Ranking five arrangements of He₄⁶⁺ at R = 0.8 bohr

Two electrons move in the continuum around fixed charges Z = 2, 2, 2 and 2. In atomic units Ĥ is the sum of h = −∇²/2 − ΣZ/r for each electron and the Coulomb energies among the electrons and among the centres. With R = 0.8, the shapes are:
(a) He(1), He(2), He(3) and He(4) lie on a line in that order, with spacing R (D∞h)
(b) He(2), He(3) and He(4) form an equilateral triangle, at a distance R from He(1) at its centre (D3h)
(c) He(1), He(2), He(3) and He(4) go round a square of side R (D4h, in the xy plane, with He(1) at (0.57, 0, 0))
(d) He(1), He(2), He(3) and He(4) form a regular tetrahedron of edge R (Td)
(e) He(1), He(2), He(3) and He(4) go round a rhombus of side R, whose angle at He(1) is 60° (D2h, in the xy plane, with He(1) at (0.69, 0, 0) and He(2) at (0, 0.40, 0))
How are their lowest singlets and triplets ordered?

Bounds are rounded outwards (lower ones down, upper ones up). Widths come from the printed bounds.

Each shape's own Coulomb energy, and certified bounds on its lowest one-electron levels, are:

shape | centres' energy | lower bounds on the levels of h
(a) | 3·4/0.8 + 2·4/1.6 + 4/2.4 ≈ 21.667 | 1σg −8.484, 1σu −6.971, 2σg −5.263
(b) | 3·4/0.8 + 3·4/1.386 ≈ 23.66 | 1a₁′ −9.286, 1e′ −6.493, 1a₂″ −4.885
(c) | 4·4/0.8 + 2·4/1.1314 ≈ 27.071 | 1a₁g −10.034, 1eu −7.028, 1a₂u −5.247
(d) | 6·4/0.8 = 30 | 1a₁ −10.920, 1t₂ −6.778, 2a₁ −4.444
(e) | 5·4/0.8 + 4/1.3856 ≈ 27.887 | 1ag −10.312, 1b₃u −7.286, 1b₂u −6.611

The electrons' repulsion is positive, so filling those levels gives a lower bound, called bare. Bazley's bound restores part of the repulsion, by the Cauchy–Schwarz inequality 1/r₁₂ ≥ (Q r₁₂ Q)⁻¹ on a set Q of orbital pairs. Correlated Gaussians give the upper bound. If that lies below Bazley's bound ρ on the next level of the same symmetry (or a later one, if several are treated together), their residual, weighted by the inverse kinetic energy, gives a third lower bound (Temple and Lehmann). The lowest singlet has no node and so is totally symmetric, while for other spins the lower bounds are taken over every symmetry and Gaussians are tried in the likeliest. The leading configurations' weights are uncertified. Energies below include the centres' own, unrounded. Each enclosure's width is divided by the difference between the table's highest and lowest upper bounds, and braces group overlapping enclosures.

singlet | lowest found | bare | Bazley | best enclosure | width
(a) | ¹Σg⁺ (1σg)² 97% | 4.698 | 5.916 | [5.9894902, 5.9895062] | 0.00042%
(b) | ¹A₁′ (1a₁′)² 98% | 5.088 | 6.461 | [6.53254774, 6.53255150] | 0.00010%
(c) | ¹A₁g (1a₁g)² 99% | 7.003 | 8.372 | [8.44599073, 8.44599735] | 0.00018%
(d) | ¹A₁ (1a₁)² 99% | 8.160 | 9.685 | [9.7555898, 9.7556026] | 0.00034%
(e) | ¹Ag (1ag)² 99% | 7.262 | 8.703 | [8.7842693, 8.7843194] | 0.0013%

So (a) < (b) < (c) < (e) < (d), with (a) the lowest of these by at least 0.54304154. Of 10 comparisons with the upper bounds, the bare bounds settle 6, Bazley's 10 and the best 10. Without the centres' energy the order is (d) < (e) < (c) < (b) < (a).

triplet | lowest found | bare | Bazley | best enclosure | width
(a) | ³Σu⁺ 1σg 1σu 99% | 6.211 | 6.967 | [6.9878583, 6.9878751] | 0.00026%
(b) | ³E′ 1a₁′ 1e′ over 99% | 7.881 | 8.770 | [8.7850947, 8.7851244] | 0.00047%
(c) | ³Eu 1a₁g 1eu over 99% | 10.009 | 10.958 | [10.9772805, 10.9773776] | 0.0015%
(d) | ³T₂ 1a₁ 1t₂ over 99% | 12.302 | 13.332 | [13.3472677, 13.3473369] | 0.0011%
(e) | ³B₃u 1ag 1b₃u over 99% | 10.288 | 11.243 | [11.2599019, 11.2599751] | 0.0012%

So (a) < (b) < (c) < (e) < (d), with (a) the lowest of these by at least 1.7972196. Of 10 comparisons with the upper bounds, the bare bounds settle 9, Bazley's 10 and the best 10. Without the centres' energy the order is (d) < (e) < (c) < (b) < (a).